Grand potential of free fermions on a three-dimensional net with coordination 2, 3, 4 and 5 at T = 1/2

The infinite net has sites A, B, C and D in each cell (r₁,r₂,r₃). The bonds are A–B, A–B(1,0,0), A–D(0,−1,0), B–B(0,0,1), B–D, C–D, C–D(−1,0,0) and their translates, where a bare letter means cell 0. Spinless fermions hop with the one-particle matrix h, whose elements are −1 on every bond, at zero chemical potential. With Boltzmann's constant 1, bound W = −T ln 2 − Ω, where Ω is the grand potential per site.

Bounds are rounded outwards (lower ones down, upper ones up), and the gaps between them come from the printed numbers.

Over h's eigenvalues ε, Ω = ⟨ε⟩/2 − T⟨ln 2cosh(ε/2T)⟩. So W is the mean of g(x) = (1/2) ln cosh(√x) over the spectrum of x = h². As a sum of T ln(1 + x/ν²) over Matsubara frequencies ν, g has derivatives of alternating sign. The absolute entries of h map the site weights (2, 3, 1, 2) to (8, 12, 4, 7), at most 4 times as much, so x ≤ 16.

Summing the squares in a row of hᵏ gives the diagonal of h²ᵏ.
At A, h²: 3×1² = 3; h⁴: 3² + 11×1² = 20; h⁶: 2×7² + 6² + 5×2² + 22×1² = 176; h⁸: 20² + 4×12² + 2×11² + 3×10² + 2×8² + 4×3² + 13×2² + 36×1² = 1770.
At B, h²: 5×1² = 5; h⁴: 5² + 15×1² = 40; h⁶: 2×9² + 8² + 2×7² + 7×2² + 26×1² = 378; h⁸: 40² + 2×14² + 2×13² + 6×12² + 2×11² + 3×10² + 10×3² + 19×2² + 28×1² = 3930.
At C, h²: 2×1² = 2; h⁴: 2² + 6×1² = 10; h⁶: 2×5² + 2×2² + 10×1² = 68; h⁸: 3×10² + 2×8² + 2×6² + 10×2² + 22×1² = 562.
At D, h²: 4×1² = 4; h⁴: 4² + 8×1² = 24; h⁶: 8² + 6² + 2×5² + 4×2² + 18×1² = 184; h⁸: 24² + 2×12² + 4×11² + 2×10² + 6×3² + 6×2² + 38×1² = 1664.

For k = 0, 1, …, the moments mₖ = ⟨xᵏ⟩ begin 1, 7/2, 47/2, 403/2, 3963/2, 21291, 486509/2, 2905140. The means of (16 − x)xᵏ begin 25/2, 65/2, 349/2, 2485/2, 10413, 194803/2.

A Gauss, Radau or Lobatto rule replaces the spectrum by a few weighted nodes with the same moments up to order K, fixing none, one or both ends of x's range as nodes. The others are the roots of a polynomial that is orthogonal under the weight which vanishes at those ends. The rule integrates a Hermite interpolant of g, whose remainder has one sign, so rules with a node at 0 give lower bounds and the others upper bounds.
K = 1: Lobatto gives (25/32) g(0) + (7/32) g(16), so W ≥ 0.361.
   Gauss gives g(7/2), so W ≤ 0.601.
K = 2: Radau gives (45/94) g(0) + (49/94) g(47/7), so W ≥ 0.496.
   Radau gives (125/134) g(13/5) + (9/134) g(16) ≈ 0.4470 + 0.1111, so W ≤ 0.559.
K = 3: Lobatto gives 0.4029 g(0) + 0.5694 g(349/65) + (153/5528) g(16) ≈ 0 + 0.4651 + 0.0458, so W ≥ 0.510.
   Gauss, from the roots of 5x² − 53x + 68, gives 0.7364 g((53 − 3√161)/10) + 0.2636 g((53 + 3√161)/10) ≈ 0.2254 + 0.3067, so W ≤ 0.533.
K = 4: Radau, from the roots of 153x² − 2200x + 5963, gives 0.3117 g(0) + 0.54731 g(3.6236) + 0.141023 g(10.7554) ≈ 0 + 0.33725 + 0.18247, so W ≥ 0.5197.
   Radau, from the roots of 1125x² − 9860x + 9931, gives 0.6542 g(1.161) + 0.33252 g(7.6035) + 0.01326 g(16) ≈ 0.1616 + 0.3439 + 0.0219, so W ≤ 0.5274.
K = 5: Lobatto, from the roots of 39724x² − 486425x + 1093049, gives 0.2737 g(0) + 0.520756 g(2.96509) + 0.19841 g(9.2800) + 0.007168 g(16) ≈ 0 + 0.27606 + 0.23367 + 0.01185, so W ≥ 0.5215.
   Gauss, from the roots of 2124x³ − 38925x² + 171649x − 114020, gives 0.5424 g(0.8046) + 0.378034 g(5.59278) + 0.07958 g(11.93) ≈ 0.0970 + 0.3177 + 0.1099, so W ≤ 0.5246.
K = 6: Radau, from the roots of 798140x³ − 17547384x² + 106494365x − 156666889, gives 0.2264 g(0) + 0.4623 g(2.171) + 0.2612 g(7.125) + 0.05007 g(12.69) ≈ 0 + 0.1922 + 0.2587 + 0.0718, so W ≥ 0.5227.
   Radau, from the roots of 9572276x³ − 153950200x² + 585367171x − 324294087, gives 0.4915 g(0.6657) + 0.38572 g(4.787) + 0.11872 g(10.63) + 0.0040137 g(16) ≈ 0.0741 + 0.2907 + 0.1525 + 0.0066, so W ≤ 0.5239.

Gaps are relative to the last row's midpoint, W ≈ 0.523, and some odd K are skipped.
K | W ≥ | W ≤ | gap/W
6 | 0.5227 | 0.5239 | 0.23%
7 | 0.52300 | 0.52347 | 0.090%
8 | 0.52316 | 0.52336 | 0.038%
10 | 0.523230 | 0.523264 | 0.0065%
12 | 0.5232422 | 0.5232480 | 0.0011%
14 | 0.5232442 | 0.5232454 | 0.00023%
These rules and 14 exact moments took 0.5 s. The high-temperature series begins 7/8 − 47/48 + 403/180 − 22457/3360 ≈ −4.549, with growing terms. Over a range of T, K = 8 gives:
T | W ≥ | W ≤
2 | 0.205300 | 0.205301
1 | 0.356455 | 0.356457
1/2 | 0.52316 | 0.52336
1/4 | 0.6479 | 0.6518
1/8 | 0.718 | 0.732

The derivatives of ½√x tanh(√x/2T) and of √x alternate too. At K = 14, the first gives the energy −0.743789 ≤ ⟨H − μN⟩ ≤ −0.743776 per site, hence for the entropy s = (⟨H − μN⟩ − Ω)/T, 0.252057 ≤ s ≤ 0.252086. The second gives −0.812 ≤ Ω ≤ −0.799 at T = 0.